A rational local energy for a quadratic-plus-quartic potential in three dimensions

(a) A particle in three dimensions has H = −∇² + V with V = 2r⁴ + 2r² (ħ²/2m = 1). E₀ is its lowest energy. Bound E₀ by Barta's inequality, with a polynomial factor in the positive function, and by a trial state.
(b) As in (a), with V = 4r⁴ + 2r².
(c) As in (a), with V = 9r⁴ + 2r².

Bounds are rounded outwards (lower ones down, upper ones up). Gaps and percentages come from the rounded numbers as printed.

(a) The ground state has no node, so work among radial states. Here ∇²ψ = ψ″ + 2ψ′/r, with weight r².

If ψ > 0 and U = Hψ/ψ, the energy of any gψ is ∫ψ²(g′² + Ug²) with the same weight, so E₀ ≥ inf U.

Take ψ = φ = e^(−r²). Then
  ψ′/φ = −2r
  ∇²ψ/φ = 4r² − 6
  U = 2r⁴ − 2r² + 6
  U − 11/2 = 2r⁴ − 2r² + 1/2 = 2(r² − 1/2)² ≥ 0
so E₀ ≥ 11/2 = 5.5.

Take ψ = (1 + r²/2)φ with φ = e^(−3r²/2). Then
  ψ′/φ = −3r³/2 − 2r
  ∇²ψ/φ = 9r⁴/2 − 3r²/2 − 6
  U = (r⁶ − 3r⁴/2 + 7r²/2 + 6)/(1 + r²/2)
  (r² + 2)(U − 149/25) = 2r⁶ − 3r⁴ + 26r²/25 + 2/25 = 2r²(r² − 4/5)² + (1/5)(r² − 3/5)² + 1/125 ≥ 0
so E₀ ≥ 149/25 = 5.96.

Take ψ = (1 + 21r²/25 + 57r⁴/200)φ with φ = e^(−15r²/8). Then
  ψ′/φ = −171r⁵/160 − 201r³/100 − 207r/100
  ∇²ψ/φ = 513r⁶/128 + 9r⁴/160 − 183r²/80 − 621/100
  U = (57r⁸/100 − 225r⁶/128 + 2899r⁴/800 + 343r²/80 + 621/100)/(1 + 21r²/25 + 57r⁴/200)
  (57r⁴ + 168r² + 200)(U − 73/12) = 114r⁸ − 5625r⁶/16 + 378r⁴ − 329r²/2 + 76/3 = (r² − 9/8)²[114(r² − 507/1216)² + 405/38912] + 437r²/1024 + 2929/12288 ≥ 0
so E₀ ≥ 73/12 > 6.0833.

Upper bound. The mean energy of any trial state is at least E₀. The state ψ = e^(−ar²/2) has ⟨rⁿ⁺²⟩/⟨rⁿ⟩ = (n + 3)/(2a), and kinetic energy 3a/2. So ⟨H⟩ = 3a/2 + 15/(2a²) + 3/a, which has a minimum near a = 2.46, and a = 5/2 gives E₀ ≤ 15/4 + 6/5 + 6/5 = 123/20 = 6.15.

A more flexible state does better. Take ψ = (1 + 3r²/4)φ with φ = e^(−27r²/16), so that ψ′/φ = −81r³/32 − 15r/8. Averaging over the normalized φ², ⟨rⁿ⁺²⟩/⟨rⁿ⟩ = 4(n + 3)/27, so ⟨r²⟩ = 4/9, ⟨r⁴⟩ = 80/243, ⟨r⁶⟩ = 2240/6561 and ⟨r⁸⟩ = 8960/19683. Then
  norm = ⟨9r⁴/16 + 3r²/2 + 1⟩ = 5/27 + 2/3 + 1 = 50/27
  kinetic = ⟨6561r⁶/1024 + 1215r⁴/128 + 225r²/64⟩ = 35/16 + 25/8 + 25/16 = 55/8
  potential = ⟨9r⁸/8 + 33r⁶/8 + 5r⁴ + 2r²⟩ = 1120/2187 + 3080/2187 + 400/243 + 8/9 = 3248/729
and E₀ ≤ (55/8 + 3248/729)/(50/27) = 66079/10800 < 6.1185.

So 6.0833 ≤ E₀ ≤ 6.1185, a gap of 0.58% of the zero-point energy. Numerically (uncertified) E₀ ≈ 6.11589. On the same scale the lower bounds 5.5000, 5.9600 and 6.0833 miss it by 10%, 2.5% and 0.53%, and the upper bounds 6.1500 and 6.1185 by 0.56% and 0.043%.

(b) Take ψ = φ = e^(−5r²/4). Then
  ψ′/φ = −5r/2
  ∇²ψ/φ = 25r²/4 − 15/2
  U = 4r⁴ − 17r²/4 + 15/2
  U − 19/3 = 4r⁴ − 17r²/4 + 7/6 = 4(r² − 17/32)² + 29/768 ≥ 0
so E₀ ≥ 19/3 > 6.333.

Take ψ = (1 + 2r²/3)φ with φ = e^(−11r²/6). Then
  ψ′/φ = −22r³/9 − 7r/3
  ∇²ψ/φ = 242r⁴/27 − 11r²/3 − 7
  U = (8r⁶/3 − 98r⁴/27 + 17r²/3 + 7)/(1 + 2r²/3)
  (2r² + 3)(U − 55/8) = 8r⁶ − 98r⁴/9 + 13r²/4 + 3/8 = 8r²(r² − 3/4)² + (10/9)(r² − 9/16)² + 3/128 ≥ 0
so E₀ ≥ 55/8 = 6.875.

Upper bound, from the last function. Averaging over the normalized φ², ⟨rⁿ⁺²⟩/⟨rⁿ⟩ = 3(n + 3)/22, so ⟨r²⟩ = 9/22, ⟨r⁴⟩ = 135/484, ⟨r⁶⟩ = 2835/10648 and ⟨r⁸⟩ = 76545/234256. Then
  norm = ⟨4r⁴/9 + 4r²/3 + 1⟩ = 15/121 + 6/11 + 1 = 202/121
  kinetic = ⟨484r⁶/81 + 308r⁴/27 + 49r²/9⟩ = 35/22 + 35/11 + 49/22 = 7
  potential = ⟨16r⁸/9 + 56r⁶/9 + 20r⁴/3 + 2r²⟩ = 8505/14641 + 2205/1331 + 225/121 + 9/11 = 71964/14641
and E₀ ≤ (7 + 71964/14641)/(202/121) < 7.138.

So 6.875 ≤ E₀ ≤ 7.138, a gap of 3.7% of the zero-point energy. Numerically (uncertified) E₀ ≈ 7.1141. On the same scale the lower bounds 6.333 and 6.875 miss it by 11% and 3.4%, and the upper by 0.34%.

(c) Take ψ = φ = e^(−3r²/2). Then
  ψ′/φ = −3r
  ∇²ψ/φ = 9r² − 9
  U = 9r⁴ − 7r² + 9
  U − 61/8 = 9r⁴ − 7r² + 11/8 = 9(r² − 7/18)² + 1/72 ≥ 0
so E₀ ≥ 61/8 = 7.625.

Take ψ = (1 + 11r²/12)φ with φ = e^(−7r²/3). Then
  ψ′/φ = −77r³/18 − 17r/6
  ∇²ψ/φ = 539r⁴/27 − 49r²/6 − 17/2
  U = (33r⁶/4 − 493r⁴/54 + 61r²/6 + 17/2)/(1 + 11r²/12)
  (11r² + 12)(U − 337/40) = 99r⁶ − 986r⁴/9 + 1173r²/40 + 9/10 = 99r²(r² − 7/12)² + (107/18)(r² − 3/8)² + 23r²/240 + 41/640 ≥ 0
so E₀ ≥ 337/40 = 8.425.

Take ψ = (1 + 59r²/40 + 17r⁴/20)φ with φ = e^(−47r²/16). Then
  ψ′/φ = −799r⁵/160 − 337r³/64 − 117r/40
  ∇²ψ/φ = 37553r⁶/1280 − 10293r⁴/2560 − 1463r²/160 − 351/40
  U = (153r⁸/20 − 3677r⁶/256 + 8177r⁴/512 + 1783r²/160 + 351/40)/(1 + 59r²/40 + 17r⁴/20)
  (34r⁴ + 59r² + 40)(U − 867/100) = 306r⁸ − 18385r⁶/32 + 550477r⁴/1600 − 3289r²/50 + 21/5 = (r² − 4/5)²[306(r² − 691/4896)² + 36599/78336] + 231r⁶/160 + 5513r⁴/1600 ≥ 0
so E₀ ≥ 867/100 = 8.67.

Upper bound. The mean energy of any trial state is at least E₀. The state ψ = e^(−ar²/2) has ⟨rⁿ⁺²⟩/⟨rⁿ⟩ = (n + 3)/(2a), and kinetic energy 3a/2. So ⟨H⟩ = 3a/2 + 135/(4a²) + 3/a, which has a minimum near a = 3.74, and a = 4 gives E₀ ≤ 6 + 135/64 + 3/4 = 567/64 < 8.8594.

A more flexible state does better. Take ψ = (1 + 11r²/8)φ with φ = e^(−21r²/8), so that ψ′/φ = −231r³/32 − 5r/2. Averaging over the normalized φ², ⟨rⁿ⁺²⟩/⟨rⁿ⟩ = 2(n + 3)/21, so ⟨r²⟩ = 2/7, ⟨r⁴⟩ = 20/147, ⟨r⁶⟩ = 40/441 and ⟨r⁸⟩ = 80/1029. Then
  norm = ⟨121r⁴/64 + 11r²/4 + 1⟩ = 605/2352 + 11/14 + 1 = 4805/2352
  kinetic = ⟨53361r⁶/1024 + 1155r⁴/32 + 25r²/4⟩ = 605/128 + 275/56 + 25/14 = 10235/896
  potential = ⟨1089r⁸/64 + 913r⁶/32 + 29r⁴/2 + 2r²⟩ = 1815/1372 + 4565/1764 + 290/147 + 4/7 = 39853/6174
and E₀ ≤ (10235/896 + 39853/6174)/(4805/2352) < 8.7511.

So 8.6700 ≤ E₀ ≤ 8.7511, a gap of 0.93% of the zero-point energy. Numerically (uncertified) E₀ ≈ 8.74607. On the same scale the lower bounds 7.6250, 8.4250 and 8.6700 miss it by 13%, 3.7% and 0.87%, and the upper bounds 8.8594 and 8.7511 by 1.3% and 0.058%.